3-state Potts model on the checkerboard lattice, with J₁, J₂, J₂′, J₃ and J₄

The infinite checkerboard lattice consists of the integer points (x, y) with x + y odd, with metric R² = x² + y². Only symmetries that also keep the grid of points with x and y both even count. Each site has one of 3 colours s, and H = Σ J δ(sᵢ, sⱼ), counting each pair once, with couplings labelled by symmetry class.

class | R² | example | pairs per site
1 | 2 | (1,0) to (0,1) | 2
2 | 4 | (−1,0) to (1,0) | 1
2′ | 4 | (0,1) to (2,1) | 1
3 | 8 | (−1,0) to (1,2) | 2
4 | 10 | (3,0) to (0,1) | 4

Bound the ground-state energy per site, E₀, for (J₁, J₂, J₂′, J₃, J₄) = (12, 5, −4, 1, −5), (−20, −7, 7, 2, 4), (−20, 5, −6, 7, 1), (6, 5, 2, −6, −6), (3, −2, 3, 2, −2) and (4, 3, 1, 1, 1).

With spatial averages P = ⟨δ(sᵢ, sⱼ)⟩, the energy per site is E = 2J₁P₁ + J₂P₂ + J₂′P₂′ + 2J₃P₃ + 4J₄P₄. An inequality that holds in every state of a small cluster can be averaged over all the cluster's symmetry images. That makes it a linear constraint on these moments in any configuration, periodic or not. Below, a, b, c, … are the values on a cluster's sites, in order, and brackets give the classes of their pairs. Each step adds a constraint that the last optimum violates, and minimizes E again. The steps were picked from a wider search, with the final certificate known.

For (12, 5, −4, 1, −5), E = 24P₁ + 5P₂ − 4P₂′ + 2P₃ − 20P₄. Term by term, E ≥ −24 at the moments (P₁, P₂, P₂′, P₃, P₄) = (0, 0, 1, 0, 1).
On the triangle a (0,−1), b (3,0), c (0,1) [ac in class 2; ab, bc in 4], weights 1, −1, 1 give ⟨Σ N²⟩ = 3 + 2P₂ − 4P₄ ≥ 1, or L₁ = 1 + P₂ − 2P₄ ≥ 0. Here N is the total weight of the sites of one colour, and 3 integers with a given sum have the least Σ N² when as equal as possible. It was −1 at the last optimum; now linear programming gives E ≥ −19 at (0, 1, 1, 0, 1).
On the triangle a (1,0), b (−2,1), c (0,1) [ac in 1; bc in 2′; ab in 4], weights 1, −1, 1 give ⟨Σ N²⟩ = 3 + 2P₁ − 2P₂′ − 2P₄ ≥ 1, or L₂ = 1 + P₁ − P₂′ − P₄ ≥ 0. It was −1; now E ≥ −15 at (0, 1, 0, 0, 1).
On (0,−1), (3,0), (1,2) [bc in 3; ab, ac in 4], weights −1, 1, 1 give ⟨Σ N²⟩ = 3 + 2P₃ − 4P₄ ≥ 1, or L₃ = 1 + P₃ − 2P₄ ≥ 0. It was −1; now E ≥ −13 at (0, 1, 0, 1, 1).
On (−2,−1), (1,0), (0,1) [bc in 1; ac in 3; ab in 4], weights −1, 1, 1 give ⟨Σ N²⟩ = 3 + 2P₁ − 2P₃ − 2P₄ ≥ 1, or L₄ = 1 + P₁ − P₃ − P₄ ≥ 0. It was −1; now E ≥ −37/3 at (0, 1/3, 1/3, 1/3, 2/3).
On the square a (0,−1), b (−1,0), c (1,0), d (0,1) [ab, ac, bd, cd in 1; ad, bc in 2], unit weights give ⟨Σ N²⟩ = 4 + 8P₁ + 4P₂ ≥ 4+1+1, or L₅ = −1 + 4P₁ + 2P₂ ≥ 0. It was −1/3; now E ≥ −23/2 at (0, 1/2, 1/3, 1/3, 2/3).
On a (0,−1), b (1,0), c (3,0), d (0,1) [ab, bd in 1; ad, bc in 2; ac, cd in 4], weights 1, 1, −1, 1 give ⟨Σ N²⟩ = 4 + 4P₁ − 4P₄ ≥ 1+1, or L₆ = 1 + 2P₁ − 2P₄ ≥ 0. It was −1/3; now E ≥ −39/4 at (1/8, 1/4, 1/2, 1/4, 5/8).
The certificate is E + 39/4 = (1/2)L₁ + 4L₂ + 2L₃ + (9/4)L₅ + (11/2)L₆, in which no term is negative. From above, a search of periodic cells suggests colour 1 at (1,−2), (0,1), (2,1), (1,4); colour 2 at (2,−1), (−1,0), (3,2), (0,3); otherwise colour 3, with periods (4,4), (4,−4) (16-site 2√2×2√2 cell). Per cell 4 of 32, 4 of 16, 8 of 16, 8 of 32 and 40 of 64 pairs are alike, which matches the optimum, so E₀ = −39/4.
Relative to the ordering energy (a uniformly random configuration’s energy minus this one’s), 7/3 + 39/4 = 145/12, the gap went 118%, 77%, 43%, 27%, 21%, 14%, 0, and dropping one constraint reopens it to 2.1% (L₁), 17% (L₂), 4.1% (L₃), 19% (L₅) or 14% (L₆). For general couplings the multipliers are (J₂ − J₁ − 2J₃ − 2J₄)/2 on L₁, −J₂′ on L₂, 2J₃ on L₃, (J₁ + J₂ + 2J₃ + 2J₄)/4 on L₅ and (J₁ − J₂ + J₂′ − 2J₃ − 2J₄)/2 on L₆. Varying J₂ alone, the proof holds for 4 ≤ J₂ ≤ 16. Below 4 the structure is beaten by colour 1 where y ≡ 0 mod 3; colour 2 for 1; otherwise colour 3 (6-site cell), with moments (0, 1/2, 1/2, 0, 1/2).

For (−20, −7, 7, 2, 4), E = −40P₁ − 7P₂ + 7P₂′ + 4P₃ + 16P₄. With L₁ to L₆, E ≥ −47 at (1, 1, 0, 0, 0).
On (1,0), (0,1), (2,1) [ab, ac in 1; bc in 2′], weights −1, 1, 1 give ⟨Σ N²⟩ = 3 − 4P₁ + 2P₂′ ≥ 1, or L₇ = 1 − 2P₁ + P₂′ ≥ 0. It was −1; now E ≥ −40 at (1, 1, 1, 0, 0).
On the sites of L₂, weights 1, 1, −1 give ⟨Σ N²⟩ = 3 − 2P₁ − 2P₂′ + 2P₄ ≥ 1, or L₈ = 1 − P₁ − P₂′ + P₄ ≥ 0. It was −1; now E ≥ −94/3 at (2/3, 1, 1/3, 0, 0).
On (1,0), (3,0), (0,1) [ac in 1; ab in 2; bc in 4], weights −1, 1, 1 give ⟨Σ N²⟩ = 3 − 2P₁ − 2P₂ + 2P₄ ≥ 1, or L₉ = 1 − P₁ − P₂ + P₄ ≥ 0. It was −2/3; now E ≥ −80/3 at (2/3, 1/3, 1/3, 0, 0).
On (0,−1), (1,0), (2,1) [ab, bc in 1; ac in 3], weights 1, −1, 1 give ⟨Σ N²⟩ = 3 − 4P₁ + 2P₃ ≥ 1, or L₁₀ = 1 − 2P₁ + P₃ ≥ 0. It was −1/3; now E ≥ −76/3 at (2/3, 1/3, 1/3, 1/3, 0).
On the sites of L₆, weights 1, −1, 1, 1 give ⟨Σ N²⟩ = 4 − 4P₁ + 4P₄ ≥ 1+1, or L₁₁ = 1 − 2P₁ + 2P₄ ≥ 0. It was −1/3; now E ≥ −24 at (3/4, 1/2, 1/2, 1/2, 1/4).
The certificate is E + 24 = 8L₇ + L₈ + 7L₉ + 4L₁₀ + 4L₁₁. Take colour 1 where x − y ≡ 1, 3 mod 8; otherwise colour 2 (8-site cell). Per cell 12 of 16, 4 of 8, 4 of 8, 8 of 16 and 8 of 32 pairs are alike, which matches the optimum, so E₀ = −24.
Relative to the ordering energy, −20/3 + 24 = 52/3, the gap went 133%, 92%, 42%, 15%, 7.7%, 0, and dropping one constraint reopens it to 43% (L₇), 2.9% (L₈), 20% (L₉), 12% (L₁₀) or 7.7% (L₁₁). As P₂ = 1/2 − L₉ + (1/2)L₁₁, any configuration within ε of E₀ has 1/2 − (1/7)ε ≤ P₂ ≤ 1/2 + (1/8)ε.

For (−20, 5, −6, 7, 1), E = −40P₁ + 5P₂ − 6P₂′ + 14P₃ + 4P₄. With L₁ to L₁₁, E ≥ −26 at (5/6, 0, 2/3, 2/3, 1/2).
On (−1,0), (1,0), (0,1) [ac, bc in 1; ab in 2], weights 1, 1, −1 give ⟨Σ N²⟩ = 3 − 4P₁ + 2P₂ ≥ 1, or L₁₂ = 1 − 2P₁ + P₂ ≥ 0. It was −2/3; now E ≥ −24 at (1/2, 0, 1, 0, 1/2).
The certificate is E + 24 = L₁ + 6L₈ + 14L₁₀ + 3L₁₂ + P₂. Take colour 1 at (1,0), (0,1), (2,1), (1,2); otherwise colour 2, with periods (4,0), (0,4) (8-site 2×2 cell). Per cell 8 of 16, 0 of 8, 8 of 8, 0 of 16 and 16 of 32 pairs are alike, which matches the optimum, so E₀ = −24.
Relative to the ordering energy, −23/3 + 24 = 49/3, the gap went 12%, 0, and dropping one constraint reopens it to 12% (L₈), 49% (L₁₀) or 12% (L₁₂). Dropping just L₁ costs nothing. The simpler choice of colour 1 everywhere has moments (1, 1, 1, 1, 1), so the certificate's nonzero term is P₂ = 1, and it lies 1 above the lower bound.

For (6, 5, 2, −6, −6), E = 12P₁ + 5P₂ + 2P₂′ − 12P₃ − 24P₄. With L₁ to L₁₂, E ≥ −56/3 at (1/2, 2/3, 0, 2/3, 5/6).
On (1,0), (−2,1), (1,2) [ac in 2′; ab, bc in 4], weights 1, −1, 1 give ⟨Σ N²⟩ = 3 + 2P₂′ − 4P₄ ≥ 1, or L₁₃ = 1 + P₂′ − 2P₄ ≥ 0. It was −2/3; now E ≥ −18 at (1/4, 0, 0, 3/4, 1/2).
The certificate is E + 18 = 5L₁ + 12L₄ + L₁₃ + P₂′. Take colour 1 where x − y ≡ 1 mod 4; otherwise colour 2 (4-site √2×√2 cell). Per cell 4 of 8, 0 of 4, 0 of 4, 8 of 8 and 8 of 16 pairs are alike, and the moments are (1/2, 0, 0, 1, 1/2), so E₀ = −18.
Relative to the ordering energy, −17/3 + 18 = 37/3, the gap went 5.4%, 0, and dropping one constraint reopens it to 22% (L₁), 47% (L₄) or 5.4% (L₁₃). The simpler choice of colour 1 everywhere has moments (1, 1, 1, 1, 1), so the certificate's nonzero term is P₂′ = 1, and it lies 1 above the lower bound.

For (3, −2, 3, 2, −2), E = 6P₁ − 2P₂ + 3P₂′ + 4P₃ − 8P₄. With L₁ to L₁₃, E ≥ −6 at (0, 1, 0, 0, 1/2).
On the sites of L₉, weights 1, −1, 1 give ⟨Σ N²⟩ = 3 + 2P₁ − 2P₂ − 2P₄ ≥ 1, or L₁₄ = 1 + P₁ − P₂ − P₄ ≥ 0. It was −1/2; now E ≥ −5 at (0, 1/2, 0, 0, 1/2).
On the square a (1,0), b (0,1), c (2,1), d (1,2) [ab, ac, bd, cd in 1; ad, bc in 2′], unit weights give ⟨Σ N²⟩ = 4 + 8P₁ + 4P₂′ ≥ 4+1+1, or L₁₅ = −1 + 4P₁ + 2P₂′ ≥ 0. It was −1; now E ≥ −4 at (1/4, 3/4, 0, 0, 1/2).
The certificate is E + 4 = 3L₃ + 2L₁₄ + L₁₅ + P₂′ + P₃. Take colour 1 at (0,−1), (3,0), (0,1), (1,4); colour 2 at (−1,0), (1,0), (0,3), (0,5); otherwise colour 3, with periods (4,4), (4,−4) (16-site 2√2×2√2 cell). Per cell 8 of 32, 12 of 16, 0 of 16, 0 of 32 and 32 of 64 pairs are alike, which matches the optimum, so E₀ = −4.
Relative to the ordering energy, 1 + 4 = 5, the gap went 40%, 20%, 0, and dropping one constraint reopens it to 10% (L₃), 10% (L₁₄) or 20% (L₁₅). For general couplings the multipliers are (J₂ − 4J₄)/2 on L₃, −J₂ on L₁₄, (2J₁ + J₂)/4 on L₁₅, (2J₂′ − 2J₁ − J₂)/2 on P₂′ and (4J₃ + 4J₄ − J₂)/2 on P₃. Varying J₂ alone, the proof holds for −6 ≤ J₂ ≤ 0. Above 0 the structure is beaten by colour 1 where y ≡ 0 mod 3; colour 2 for 1; otherwise colour 3 (6-site cell), with moments (0, 1/2, 1/2, 0, 1/2).

For (4, 3, 1, 1, 1), E = 8P₁ + 3P₂ + P₂′ + 2P₃ + 4P₄. With L₁ to L₁₅, E ≥ 2 at (0, 1/2, 1/2, 0, 0).
On a (0,−1), b (1,0), c (−2,1), d (1,2) [ab in 1; bd in 2′; ac in 3; ad, bc, cd in 4], unit weights give ⟨Σ N²⟩ = 4 + 2P₁ + 2P₂′ + 2P₃ + 6P₄ ≥ 4+1+1, or L₁₆ = −1 + P₁ + P₂′ + P₃ + 3P₄ ≥ 0. It was −1/2; now E ≥ 5/2 at (0, 1/2, 1, 0, 0).
On a (2,−1), b (−1,0), c (0,1), d (1,2) [bc, cd in 1; ac, bd in 3; ab, ad in 4], unit weights give ⟨Σ N²⟩ = 4 + 4P₁ + 4P₃ + 4P₄ ≥ 4+1+1, or L₁₇ = −1 + 2P₁ + 2P₃ + 2P₄ ≥ 0. It was −1; now E ≥ 3 at (0, 1/2, 1/2, 1/2, 0).
On a (0,−1), b (2,−1), c (−1,0), d (1,0), e (0,1), f (2,1), g (1,2) [ac, ad, bd, ce, de, df, eg, fg in 1; ae, bf, cd in 2; ab, dg, ef in 2′; af, be, cg in 3; ag, bc, bg, cf in 4], unit weights give ⟨Σ N²⟩ = 7 + 16P₁ + 6P₂ + 6P₂′ + 6P₃ + 8P₄ ≥ 9+4+4, or L₁₈ = −5 + 8P₁ + 3P₂ + 3P₂′ + 3P₃ + 4P₄ ≥ 0. It was −1/2; now E ≥ 19/6 at (0, 1/2, 2/3, 1/2, 0).
On a (1,−2), b (0,−1), c (3,0), d (0,1), e (2,1), with [ab] for δ(a, b), add these lines, whose means follow the arrows:
  2([ab] + [ce]) → 4P₁
  [bd] → P₂
  [de] → P₂′
  2[ac] + [be] → 3P₃
  2([ad] + [ae] + [bc] + [cd]) → 8P₄
Over 3⁵ states the least sum is 3, so L₁₉ = −3 + 4P₁ + P₂ + P₂′ + 3P₃ + 8P₄ ≥ 0. It was −1/3; now E ≥ 23/7 at (0, 1/2, 9/14, 3/7, 1/14).
On a (2,−1), b (−1,0), c (1,0), d (0,1), e (1,2), add:
  2([ac] + [bd] + [cd] + [de]) → 8P₁
  [bc] → P₂
  [ce] → P₂′
  2[ad] + [be] → 3P₃
  2([ab] + [ae]) → 4P₄
Over 3⁵ states the least sum is 3, so L₂₀ = −3 + 8P₁ + P₂ + P₂′ + 3P₃ + 4P₄ ≥ 0. It was −2/7; now E ≥ 10/3 at (0, 1/2, 1/2, 2/3, 0).
On a (0,−1), b (2,−1), c (−1,0), d (1,0), e (3,0), f (0,1), g (2,1), k (−1,2), l (1,2), m (3,2), o (0,3), p (2,3), add:
  6([df] + [dg] + [fl] + [gl]) + 4([ad] + [bd] + [cf] + [eg] + [fk] + [gm] + [lo] + [lp]) + 2([ac] + [be] + [ko] + [mp]) → 64P₁
  4([af] + [bg] + [cd] + [de] + [fo] + [gp] + [kl] + [lm]) → 32P₂
  2([dl] + [fg]) + [ab] + [ck] + [em] + [op] → 8P₂′
  [ag] + [bf] + [cl] + [dk] + [dm] + [el] + [fp] + [go] → 8P₃
  2([ae] + [ak] + [al] + [bc] + [bl] + [bm] + [cg] + [co] + [do] + [dp] + [ef] + [ep] + [fm] + [gk] + [kp] + [mo]) → 32P₄
Over 3¹² states the least sum is 28, so L₂₁ = −7 + 16P₁ + 8P₂ + 2P₂′ + 2P₃ + 8P₄ ≥ 0. It was −2/3; now E ≥ 24/7 at (1/14, 5/14, 9/14, 2/7, 1/7).
On the sites of L₂₁, add:
  6([df] + [dg] + [fl] + [gl]) + 4([ad] + [bd] + [cf] + [eg] + [fk] + [gm] + [lo] + [lp]) + 2([ac] + [be] + [ko] + [mp]) → 64P₁
  2([af] + [bg] + [cd] + [de] + [fo] + [gp] + [kl] + [lm]) → 16P₂
  2([dl] + [fg]) + [ab] + [ck] + [em] + [op] → 8P₂′
  3([ag] + [bf] + [cl] + [dk] + [dm] + [el] + [fp] + [go]) → 24P₃
  2([ae] + [ak] + [al] + [bc] + [bl] + [bm] + [cg] + [co] + [do] + [dp] + [ef] + [ep] + [fm] + [gk] + [kp] + [mo]) → 32P₄
Over 3¹² states the least sum is 28, so L₂₂ = −7 + 16P₁ + 4P₂ + 2P₂′ + 6P₃ + 8P₄ ≥ 0. It was −2/7; now E ≥ 7/2 at (0, 1/2, 1/2, 1/2, 1/8).
The certificate is E − 7/2 = (1/4)L₂₁ + (1/4)L₂₂. Take colour 1 where y ≡ 1 mod 4; colour 2 for 3; otherwise colour 3 (4-site cell). Per cell 0 of 8, 2 of 4, 4 of 4, 4 of 8 and 0 of 16 pairs are alike, and the moments are (0, 1/2, 1, 1/2, 0), so E₀ = 7/2.
Relative to the ordering energy, 6 − 7/2 = 5/2, the gap went 60%, 40%, 20%, 13%, 8.6%, 6.7%, 2.9%, 0, and dropping one constraint reopens it to 6.7% (L₂₁) or 2.9% (L₂₂). The simpler choice of colour 1 where x ≡ 1 mod 2; otherwise colour 2 (2-site cell) has moments (0, 1, 1, 1, 0), so the certificate's nonzero terms are L₂₁ = 5 and L₂₂ = 5, and it lies (1/4)·5 + (1/4)·5 = 5/2 above the lower bound.

The searches whose results were kept took 1 s.